Diffusion coefficient of an exclusion process whose hops depend on four neighbours

Each site of an infinite chain is empty (0) or holds a particle (1). Strings of adjacent sites change at these rates:
001000 ⇌ 000100: 1 both ways
001001 ⇌ 000101: 3 both ways
001010 ⇌ 000110: 3 both ways
001011 ⇌ 000111: 1 both ways
011000 ⇌ 010100: 3 both ways
011001 ⇌ 010101: 1 both ways
011010 ⇌ 010110: 1 both ways
011011 ⇌ 010111: 2 both ways
101000 ⇌ 100100: 3 both ways
101001 ⇌ 100101: 1 both ways
101010 ⇌ 100110: 1 both ways
101011 ⇌ 100111: 2 both ways
111000 ⇌ 110100: 1 both ways
111001 ⇌ 110101: 2 both ways
111010 ⇌ 110110: 2 both ways
111011 ⇌ 110111: 5 both ways
In equilibrium the sites are independent, and 0, 1 have probabilities 1/3, 2/3. Particles are conserved, so there is no gap: if nothing else is conserved, hydrodynamics predicts that a wave of small wave number k relaxes at the rate Dk². Bound the Green–Kubo coefficient D.

Bounds are rounded outwards (lower ones down, upper ones up). Percentages come from the printed bounds, and the one after “at least” is rounded down.

The density is 2/3, and the particle number's variance per site is χ = 2/9. By the Varadhan–Spohn formula, Dχ is the infimum of ΣPc(d + δG)². The sum is over the forward moves, of probability P, rate c and particle displacement d, and δG is the change in any weighted count G of local patterns. G = 0 gives Dχ ≤ (2/729) + (4/729)(3) + (4/729)(3) + (8/729) + (4/729)(3) + (8/729) + (8/729) + (16/729)(2) + (4/729)(3) + (8/729) + (8/729) + (16/729)(2) + (8/729) + (16/729)(2) + (16/729)(2) + (32/729)(5) = 386/729, so D ≤ 193/81.

Upper bounds. Let N count a pattern, with * for any site. Scaling one count optimally removes b²/A, where b = ΣPc·d·δG and A = ΣPc·δG². For G = N(1**11) − N(11**1), the flux Pc, in units of 1/59049, splits by (d, δG) as (1, −2): 64, (1, −1): 3680, (1, 0): 21602, (1, 1): 5728, (1, 2): 192. The distinct gains from a pattern of up to 5 sites that contains no 0, alone or less its mirror image:
G | b | A | D ≤
N(1**11) | 128/6561 | 0.3577 | 2.378
N(1*111) | 112/6561 | 464/2187 | 2.377
N(1**11) − N(11**1) | 256/6561 | 0.1767 | 2.344
N(1*111) − N(111*1) | 224/6561 | 0.1696 | 2.352
Together, N(1**11) − N(11**1) and N(1*111) − N(111*1) have A = [[10432,6272], [6272,10016]]/59049 and b = (256/6561, 224/6561). The weights −A⁻¹b = (−0.160, −0.101) remove b·A⁻¹b, and give D ≤ 2.340.

Lower bounds. Take other reversible rates a, of either sign, on the same moves, such that forward minus backward rates in a window equal h(window less its last site) − h(window less its first). Then ΣPa·δG = 0 for every G, and Cauchy–Schwarz gives Dχ ≥ (ΣPad)²/Σ(Pa²/c).
With each rule padded to 6 sites, take a = 5 for 001000→000100, 6 for 001001→000101, 3 for 001010→000110, 9 for 001011→000111, 3 for 011000→010100, 4 for 011001→010101, 6 for 011010→010110, 12 for 011011→010111, 6 for 101000→100100, 7 for 101001→100101, 4 for 101010→100110, 10 for 101011→100111, 9 for 111000→110100, 10 for 111001→110101, 12 for 111010→110110, 18 for 111011→110111. Then h = 5[**1**] + [**1*1] − 2[**11*] + 5[**111] − [*1**1] + 3[*1*1*] − 5[*1*11] − 2[*11**] + 5[*111*] − [1**1*] + [1*1**] − 5[11*1*] + 5[111**], where brackets test a pattern. So Dχ ≥ (62/27)²/(11.495), and D ≥ 2.064.

Optimizing over all patterns, or all such rates, within a window:
sites | independent choices of a | D ≥ | D ≤ | seconds
2 | – | – | 2.383 | <0.01
3 | – | – | 2.383 | <0.01
4 | – | – | 2.383 | <0.01
5 | – | – | 2.339 | 0.01
6 | 4 | 2.064 | 2.258 | 0.05
7 | – | – | 2.243 | 0.1
8 | 10 | 2.117 | 2.237 | 0.7
10 | 32 | 2.159 | – | 1

So 2.159 ≤ D ≤ 2.237, a width of 3.5% of the upper bound. The uncorrelated estimate G = 0 is too high by at least 6.5%. With the same rates at other densities (a on 8 sites, G on 7):
density | bound from G = 0 | D ≥ | D ≤
2/11 | 1.821 | 1.549 | 1.692
2/5 | 1.948 | 1.542 | 1.748
6/7 | 3.539 | 3.455 | 3.498
18/19 | 4.403 | 4.386 | 4.396